Certifying the spin gap of a C₁₁H₁₁ anion with one pentagon in the Hubbard model

The neutral parent is C₁₁H₁₁, with the SMILES [CH2]C(=C)C(C=C)=C1C=CC=C1. Its 11 carbons, numbered in that order, have one π orbital each, and the 11 bonds are 1–2–3, 4–5–6, 7–8–9–10–11, 2–4, 4–7 and 7–11. The Hamiltonian is H = −t Σ hᵢⱼ + U Σ nᵢ↑nᵢ↓, where hᵢⱼ = Σσ (c†ᵢσ cⱼσ + h.c.) hops along a bond. Here t = 1 and U = 2, so energies are in units of t.

For 12 π electrons in this finite lattice model, E(S) is the lowest energy with total spin S. Which spin lies lowest, and by how much?

Bounds are rounded outwards (lower ones down, upper ones up). Gaps and ratios come from the rounded numbers.

The Hückel levels are −2.2871, −1.7915, −1.1986, −0.7516, −0.6180, 0, 0.1391, 1.1548, 1.5278, 1.6180 and 2.2071, so 12 free electrons close a shell below a gap of 0.1391. Atom by atom, the frontier orbitals are (0.71, 0, −0.71, 0, 0, 0, 0, 0, 0, 0, 0) at 0 and (0.27, −0.04, 0.27, −0.53, −0.08, 0.55, 0.19, 0.25, −0.22, −0.22, 0.25) at 0.1391. The table has the first four of the six possible spins.

S | multiplets | free electrons | E(S) ≤ (Lanczos vector)
0 | 60,984 | −13.29 | −7.545
1 | 98,010 | −13.15 | −7.703
2 | 45,375 | −11.38 | −6.294
3 | 8,470 | −9.10 | −4.710

The trial states suggest Δ = E(0) − E(1) ≈ 0.158, but a positive lower bound on Δ needs a lower bound on E(0) above −7.703. We minimize ⟨H⟩ over moments for which ⟨A†B⟩ is a positive semidefinite matrix, and verify the dual solution in interval arithmetic. The sector enters as ⟨A†Z⟩ = 0 for Z = Σnᵢ − 12 and the total Sᶻ − S and S⁺, which annihilate a multiplet's top state. Moments are averaged over the four permutations of the atoms that preserve H. Rung 0 draws A and B from 1, cᵢσ, nᵢ, nᵢ↑nᵢ↓, cᵢ↑cᵢ↓ and the spins Sᵢ, and each later rung adds a family, all together with adjoints, spin-rotated images and i ↔ j.

rung | added | moments | seconds | E(0) ≥ | E(1) ≥ | Δ ≥ | Δ ≤
0 | – | 237 and 431 | 0.4 | −11.203 | −11.155 | −3.500 | 3.610
1 | nᵢ↓cᵢ↑ on the 11 atoms | 330 and 617 | 0.6 | −8.343 | −8.083 | −0.640 | 0.538
2 | Sᶻᵢcⱼ↑ + S⁻ᵢcⱼ↓ on the 11 bonds | 641 and 1265 | 2.2 | −7.959 | −7.852 | −0.256 | 0.307
3 | Sᶻᵢcₖ↑ + S⁻ᵢcₖ↓ on the 14 pairs i, k two bonds apart | 1248 and 2632 | 14 | −7.807 | −7.785 | −0.104 | 0.240
4 | c†ᵢσ cⱼσ′ and cᵢσ cⱼσ′ on the 11 bonds | 1545 and 3404 | 26 | −7.797 | −7.782 | −0.094 | 0.237

No rung proves Δ > 0: the last leaves 0.252 between the bounds on E(0), which is 1.6 times the expected gap. The differences of each rung's two lower bounds, −0.260, −0.107, −0.022 and −0.015 from rung 1 on, are only estimates, and rungs 1, 2, 3 and 4 have the sign opposite to the trial states'.

Fixing Sᶻ = 0 alone could never prove this order, since the triplet has such a component too. At rung 2 the bound with no condition on the spin is −7.965, against −7.959 for S = 0.

Some uncertified moments at rung 4, beside the symmetry-averaged trial states', are:

moment | S = 0, optimum | S = 0, trial | S = 1, optimum | S = 1, trial
⟨Sᶻ₁⟩ | 0.000 | 0.000 | 0.328 | 0.333
⟨Sᶻ₂⟩ | 0.000 | 0.000 | −0.071 | −0.081
⟨Sᶻ₄⟩ | 0.000 | 0.000 | 0.155 | 0.179
⟨Sᶻ₅⟩ | 0.000 | 0.000 | −0.045 | −0.060
⟨Sᶻ₆⟩ | 0.000 | 0.000 | 0.179 | 0.192
⟨Sᶻ₇⟩ | 0.000 | 0.000 | 0.014 | 0.007
⟨Sᶻ₈⟩ | 0.000 | 0.000 | 0.032 | 0.029
⟨Sᶻ₉⟩ | 0.000 | 0.000 | 0.025 | 0.019
⟨h₁₂⟩ | 1.143 | 1.255 | 1.141 | 1.150
⟨h₂₄⟩ | 0.865 | 0.557 | 0.871 | 0.859
⟨h₄₅⟩ | 1.035 | 1.164 | 1.015 | 1.004
⟨h₄₇⟩ | 0.958 | 0.926 | 0.899 | 0.870
⟨h₅₆⟩ | 1.436 | 1.321 | 1.464 | 1.483
⟨h₇₈⟩ | 1.040 | 1.059 | 1.071 | 1.090
⟨h₈₉⟩ | 1.322 | 1.325 | 1.301 | 1.310
⟨h₉,₁₀⟩ | 1.116 | 1.132 | 1.149 | 1.161
electrons per orbital at −0.7516 | 1.942 | 1.948 | 1.941 | 1.950
electrons per orbital at −0.6180 | 1.930 | 1.952 | 1.935 | 1.955
electrons per orbital at 0.0000 | 1.090 | 1.000 | 1.002 | 1.000
electrons per orbital at 0.1391 | 0.905 | 1.006 | 1.001 | 1.009

For other values of U the first rungs give these lower bounds on Δ.

U | E(1) ≤ | E(0) ≤ | difference | rung 1 | rung 2
1 | −10.255 | −10.147 | 0.108 | −0.326 | −0.123
4 | −3.503 | −3.334 | 0.169 | −1.149 | −0.514
8 | 2.677 | 2.795 | 0.118 | −1.614 | −0.746
16 | 12.136 | 12.201 | 0.065 | −1.820 | −0.816